A particle on an open chain of seven sites with one lead

A particle hops with amplitude −1 along the bonds 1–2, 2–3, 3–4, 4–5, 5–6, 6–7, and along semi-infinite chains: one at site 3. The graph's sites have energies ε, and the chains' sites 0. Is the bottom of the spectrum, E₀, a bound state below the band edge −2?
  (a) ε = (0, 0, 0, 0, 0, 0, 0)
  (b) ε = (2, 2, 2, 1, 1, 0, 0)
  (c) ε = (0, 1, −1, 0, 1, 0, 0)
  (d) ε = (3, 0, 2, 3, 1, 2, 3)

Bounds are rounded outwards (lower ones down, upper ones up). Percentages come from the rounded numbers as printed.

(a) No hopping is positive, so for any positive ψ, H minus the ratios Hψ/ψ is a sum of squares. The least ratio is therefore a lower bound, even if ψ is not normalizable. Let ψ change by a factor x with each step out along a chain, where the ratio is then −x − 1/x. With x = 8/11 and ψ = (6, 12, 19, 14, 10, 7, 4), Hψ on the graph is
  −12, −6 − 19 = −25, −12 − 14 − 152/11 = −438/11, −19 − 10 = −29, −14 − 7 = −21, −10 − 4 = −14, −7
The least ratio is −21/10 there and −185/88 outside, so E₀ ≥ −185/88 ≥ −2.1023.

For an upper bound, take x = 3/4 and ψ = (2, 4, 6, 4, 3, 2, 1). A chain at site i has the amplitudes ψᵢx, ψᵢx², …, which add ψᵢ²x²/(1 − x²) to the squared norm and −2ψᵢ²x/(1 − x²) to the energy. Over the chains Σψᵢ² = 36, so ⟨H⟩ = [−2(8 + 24 + 24 + 12 + 6 + 2) − 36·(24/7)]/[86 + 36·(9/7)] = −964/463 ≤ −2.0820. As that is below −2, the particle binds.

Hence −2.1023 ≤ E₀ ≤ −2.0820, a gap of 25% of the trial state's binding energy (2.082 − 2 = 0.082). Numerically (uncertified) E₀ ≈ −2.0849, so the lower bound has 86% of the slack.

(b) With x = 1 and ψ = (1, 1, 2, 2, 2, 3, 2), Hψ is
  2 − 1 = 1, 2 − 1 − 2 = −1, 4 − 1 − 2 − 2 = −1, 2 − 2 − 2 = −2, 2 − 2 − 3 = −3, −2 − 2 = −4, −3
The least ratio is −3/2 there and −2 outside, so E₀ ≥ −2. So nothing binds below the band. Long waves on a chain approach −2, so E₀ = −2.

(c) With x = 6/11 and ψ = (4, 9, 26, 13, 5, 3, 2), Hψ is
  −9, 9 − 4 − 26 = −21, −26 − 9 − 13 − 156/11 = −684/11, −26 − 5 = −31, 5 − 13 − 3 = −11, −5 − 2 = −7, −3
The least ratio is −342/143 there and −157/66 outside, so E₀ ≥ −342/143 ≥ −2.3917.

For an upper bound, take x = 1/2 and ψ = (1, 2, 6, 3, 1, 0, 0). Over the chains Σψᵢ² = 36, so ⟨H⟩ = [−2(2 + 12 + 18 + 3) + 4 − 36 + 1 − 36·(4/3)]/[51 + 36·(1/3)] = −149/63 ≤ −2.3650. As that is below −2, the particle binds.

Hence −2.3917 ≤ E₀ ≤ −2.3650, a gap of 7.3% of the trial state's binding energy (2.365 − 2 = 0.365). Numerically E₀ ≈ −2.3773, so the lower bound has 54% of the slack.

(d) With x = 1 and ψ = (1, 3, 2, 1, 1, 1, 1), Hψ is
  3 − 3 = 0, −1 − 2 = −3, 4 − 3 − 1 − 2 = −2, 3 − 2 − 1 = 0, 1 − 1 − 1 = −1, 2 − 1 − 1 = 0, 3 − 1 = 2
The least ratio is −1 there and −2 outside, so E₀ ≥ −2. So nothing binds below the band. Long waves on a chain approach −2, so E₀ = −2.